Band bottom of a rhombohedral array of quantum dots with space group R3̄m

A particle in the infinite continuum has H = −∇²/(4π²) + V. The cell is spanned by two unit vectors 120° apart and a perpendicular one of length 2, with extra translations (2/3, 1/3, 1/3) and (1/3, 2/3, 2/3). With centres in fractional coordinates, V = −4 in balls of radius 0.22 centred at (0, 0, 0.35) and (0, 0, 0.65); and V = 0 elsewhere. Bound its least energy E₀.

Bounds are rounded outwards (lower ones down, upper ones up), and each term in a sum's upper bound is rounded up. Percentage widths come from the printed numbers.

The balls fill f = 6×(4π/3)×0.22³/(2×√3/2) ≈ 0.154507 of the cell. So ⟨V⟩ ≈ −0.61803, its variance is σ² ≈ 2.090, and −4 ≤ E₀ ≤ −0.61. Wave vectors are listed in the reciprocal basis, so exp(2πi G·r) is periodic for integers G = (h, j, l) with j + l − h divisible by 3, and |G|² = (4/3)[h² + hj + j² + 0.1875l²]. The ground state is periodic, and every wave but the constant has kinetic energy t = |G|² ≥ 19/12. Temple's bound fails, since 19/12 − 4 doesn't exceed ⟨V⟩. Capping all those t at 19/12 lowers H to 19/12 + V minus 19/12 times the projector on the constant. So E is a lower bound if 19/12 + V − E is positive, with harmonic mean at least 19/12. At E = −2.77 that mean is 1/(0.154507/(19/12 − 1.23) + 0.845493/(19/12 + 2.77)) ≈ 1.584.

The Fourier coefficients are V(G) = V f F S, where F = 3(sin x − x cos x)/x³ at x = 2π|G| × radius, and S is the mean of exp(−2πi G·r) over the centres. Let w sum |V(G)|² over a set of equivalent G, so that by Parseval the w total σ². Off the constant, H ≥ t − 4, so by the Schur complement any E below −29/12 with Σ w/(t − 4 − E) ≤ ⟨V⟩ − E is a lower bound. Try E = −2.72, with F and w calculated from unrounded values:

G | count | t | x | F | S | w | w/(t − 1.28) ≤
(1, 0, 1) | 6 | 19/12 | 1.74 | 0.728 | −0.588 | 0.4201 | 1.385
(0, 0, 3) | 2 | 2.25 | 2.07 | 0.631 | 0.951 | 0.2752 | 0.284
(0, 1, 2) | 6 | 7/3 | 2.11 | 0.620 | −0.309 | 0.0840 | 0.080
(1, 1, 0) | 6 | 4 | 2.76 | 0.417 | 1 | 0.3989 | 0.147
(1, 0, 4) | 6 | 16/3 | 3.19 | 0.289 | −0.809 | 0.1256 | 0.031
(0, 2, 1) | 6 | 67/12 | 3.27 | 0.268 | −0.588 | 0.0570 | 0.014
(1, 1, 3) | 12 | 6.25 | 3.46 | 0.216 | 0.951 | 0.1942 | 0.040
(2, 0, 2) | 6 | 19/3 | 3.48 | 0.210 | −0.309 | 0.00969 | 0.002

The remaining 0.525, or 25% of σ², has t ≥ 91/12 and adds at most 0.084. The total, 2.067, is under ⟨V⟩ − E ≥ 2.101, so E₀ ≥ −2.72, which beats −2.77.

In real space, cut out a ball of radius 0.29 around each dot, with a free (Neumann) wall, which can only lower the energy. These don't overlap, and H ≥ 0 between them. At E = −2.21 the radial solution sin(qr)/r has q ≈ 8.406, no node, and u′/u ≈ −6.95 at r = 0.22. The outer solution, with decay rate 9.341 and no slope at the wall, has the lower value −6.98 there. Joined, they make a positive u with Hu ≥ Eu, so E₀ ≥ −2.21, which is better than −2.72.

Now keep all waves below t = Λ, and write [g] for a function's matrix in them. Schur's bound subtracts ([V²] − [V]²)/(Λ − 4 − E) from [V]. Capping the kinetic energy at Λ replaces [V] by [1/(Λ + V − E)]⁻¹ − Λ + E, since a positive g is at least [1/g]⁻¹. Either way, E is a lower bound if t plus that matrix has no eigenvalue below E.

waves | Λ | Ritz (upper) | Schur | capped | width/(⟨V⟩ − E₀) | time
1 | 19/12 | −0.61 | −3.22 | −2.77 | 211% | 5 ms
15 | 4 | −1.09 | −2.49 | −1.97 | 86% | 5 ms
51 | 91/12 | −1.60 | −1.81 | −1.75 | 15% | 9 ms
155 | 16 | −1.626 | −1.688 | −1.680 | 5.3% | 37 ms
391 | 30.25 | −1.640 | −1.661 | −1.659 | 1.9% | 0.2 s
999 | 667/12 | −1.6438 | −1.6513 | −1.6510 | 0.70% | 2.9 s

So −1.6510 ≤ E₀ ≤ −1.6438. The table's percentages take ⟨V⟩ − E₀ as 1.02577. From 155 waves on, the width falls about as Λ^−1.6. The Ritz state has kinetic energy 1.1, and 69% of its weight in the balls, which fill 15%.

Second-order perturbation theory has Σw/t ≈ 0.265 + 0.122 + 0.036 + 0.100 + 0.024 + 0.010 + 0.031 + 0.002, plus at most 0.070. Its energy, in [−1.28, −1.20], is provably too high.

At other strengths:

V scaled by | ⟨V⟩ | capped, one wave | E₀ from 391 waves
−1 | 0.62 | 0.18 | [0.297, 0.302]
0.25 | −0.15 | −0.29 | [−0.202, −0.200]
1 | −0.62 | −2.77 | [−1.659, −1.640]
4 | −2.47 | −14.69 | [−12.44, −12.31]